A donor with three different masses

The masses along x, y and z are 1, 1.25 and 10. In effective atomic units H = ½p_x² + 0.4p_y² + 0.05p_z² − 1/r. Enclose E, the lowest level with even parity under x → −x, even parity under y → −y and even parity under z → −z, in the 3D continuum.

Bounds are rounded outwards (lower ones down, upper ones up), and each ε up to which W ≥ 0 is proved is rounded down. Gaps and percentages come from the printed numbers.

Lowering every inverse mass to 0.1 leaves a Coulomb level with n = 1, so E ≥ −1/(2·0.1·1²) ≥ −5.000. The kinetic energy contains 0.05(p_x² + p_y² + p_z²) and 0.35(p_x² + p_y²). Each can take part of the charge, as a Coulomb problem in 3 and 2 dimensions with n ≥ 1 and 1/2. Shares in the ratio 0.1 : 0.175 give E ≥ −1/0.55 ≥ −1.819. From above, the trial function e^(−λr) with nℓ, abs(m) = 1s, 0 has ⟨H⟩ = (19/60)λ² − λ, and λ = 1.6 gives E ≤ −0.789.

To prove E ≥ ε, show that H − ε has no negative eigenvalue. For a share t of the kinetic energy, write H − ε = [t(p² + λ²)/2 − 1/r] + W. The bracket is diagonal in the Sturmians, which are Coulomb functions with the common exponent λ and ⟨1/r⟩ = 1. Its entries are tλn − 1, with n = radial nodes + ℓ + 1, so only the first few are negative. W is a sum of squares ‖Xψ‖². Projecting each Xψ on a few Sturmians can only lower it, and leaves a finite matrix (Bazley–Fox).

Take t = 0.1, λ = 5.7 and ε = −1.625, so that W = 0.45p_x² + 0.35p_y² + 0.0005. Drop the last term, which is positive. Let c₁ to c₈ be ψ's coefficients on (nℓ, abs(m)) = (1s, 0), (2s, 0), (3s, 0), (3d, 2), (3d, 0), (4s, 0), (4d, 2), (4d, 0). The bracket is nonnegative on all others, and on these it gives
  −0.43c₁² + 0.14c₂² + 0.71c₃² + 0.71c₄² + 0.71c₅² + 1.28c₆² + 1.28c₇² + 1.28c₈².
Projected on n ≤ 3, the term in p_x² adds
  0.7695(c₁ + (√2/3)c₂ − (√3/3)c₃ − √2 c₄ + (√6/3)c₅ − (1/3)c₆ − (√3/3)c₇ + (1/3)c₈)²
  + 0.8550(c₂ − (√2/2)c₆ − (√6/2)c₇ + (√2/2)c₈)².
The term in p_y² adds
  0.5985(c₁ + (√2/3)c₂ − (√3/3)c₃ + √2 c₄ + (√6/3)c₅ − (1/3)c₆ + (√3/3)c₇ + (1/3)c₈)²
  + 0.6650(c₂ − (√2/2)c₆ + (√6/2)c₇ + (√2/2)c₈)².
The sum has the diagonal 0.938, 1.96, 1.17, 3.45, 1.62, 2.19, 4.02, 2.19. Eliminating c₈ down to c₁ gives the pivots 2.19, 4.00, 1.81, 1.53, 3.12, 0.900, 0.853, 0.0078. With no negative pivots, E ≥ −1.625.

Now every square is projected on n ≤ N + 1 and ℓ ≤ max ℓ + 1. The upper bound is Rayleigh–Ritz's on n ≤ N, with its own λ, and both are checked in interval arithmetic.
N | max ℓ | functions | λ | t | lower | upper | gap/binding | seconds, given λ
1 | 0 | 1 | 6 | 0.092 | −1.71 | −0.78 | 0.92 | 0.06
2 | 1 | 2 | 5.5 | 0.099 | −1.62 | −0.78 | 0.83 | 0.08
3 | 2 | 5 | 5 | 0.09 | −1.14 | −0.944 | 0.19 | 0.08
5 | 4 | 14 | 5 | 0.083 | −1.040 | −0.987 | 0.053 | 0.08
7 | 6 | 30 | 5 | 0.081 | −1.018 | −1.0011 | 0.017 | 0.08
10 | 9 | 70 | 5 | 0.08 | −1.0109 | −1.0049 | 0.0060 | 0.1
14 | 10 | 154 | 6 | 0.055 | −1.0078 | −1.00615 | 0.0016 | 0.2
20 | 12 | 336 | 8 | 0.031 | −1.00677 | −1.00638 | 3.9e-4 | 0.4
28 | 15 | 672 | 10 | 0.02 | −1.006537 | −1.006437 | 9.9e-5 | 1
The binding energy obeys 1.006437 ≤ −E ≤ 1.006537, and relative gaps use its lower end. The earlier lower bounds fall short of the best upper one by 397% (heaviest mass), 81% (split charge) and 61% (the worked projection).

At N = 14 and ε = −1.0078, W = 0.4725p_x² + 0.3725p_y² + 0.0225p_z² + 0.0178. Without the term in p_x², the bound is −2.6; without p_y², the bound is −2.4; without p_z², the bound is −1.14.

Keeping only the lowest angular momenta, at N = 14 and the same λ, with t searched afresh:
max ℓ | its weight in ψ at N = 28 (uncertified) | lower | upper
0 | 0.8417 | −1.47 | −0.78
2 | 0.1349 | −1.082 | −0.954
4 | 0.0196 | −1.020 | −0.994
6 | 0.0031 | −1.0098 | −1.0038
8 | 5.2e-4 | −1.0081 | −1.00576

At N = 14 and λ = 6, a small t leaves more Sturmians with tλn < 1, and a large t makes W ≥ 0 fail sooner:
t | 1/(tλ) | W ≥ 0 is proved up to ε = | lower
0.006 | 27.8 | −0.108 | none found
0.01 | 16.7 | −0.180 | none found
0.03 | 5.56 | −0.540 | −1.0093
0.055 | 3.03 | −0.990 | −1.0078
0.077 | 2.16 | −1.386 | −1.387

The best Ritz function's moments (uncertified), with the first trial's in brackets, are ⟨1/r⟩ ≈ 2.01 (1.60), ⟨x²⟩ ≈ 0.421 (0.391), ⟨y²⟩ ≈ 0.353 (0.391), ⟨z²⟩ ≈ 0.0729 (0.391), ⟨p_x²⟩ ≈ 0.818 (0.853), ⟨p_y²⟩ ≈ 0.966 (0.853) and ⟨p_z²⟩ ≈ 4.22 (0.853).

Other levels, bounded the same way:
sector | level | lower | upper | level − E ≥ | ≤
even in x, even in y, odd in z | 1 | −0.4220 | −0.4219 | 0.5844 | 0.5847
even in x, odd in y, even in z | 1 | −0.2018 | −0.2017 | 0.8046 | 0.8049
even in x, odd in y, odd in z | 1 | −0.1332 | −0.1331 | 0.8732 | 0.8735

Varying the mass along z:
mass along z | binding at least | at most
3 | 0.7531 | 0.7533
7 | 0.9309 | 0.9311
10 | 1.0064 | 1.0066
14 | 1.0769 | 1.0775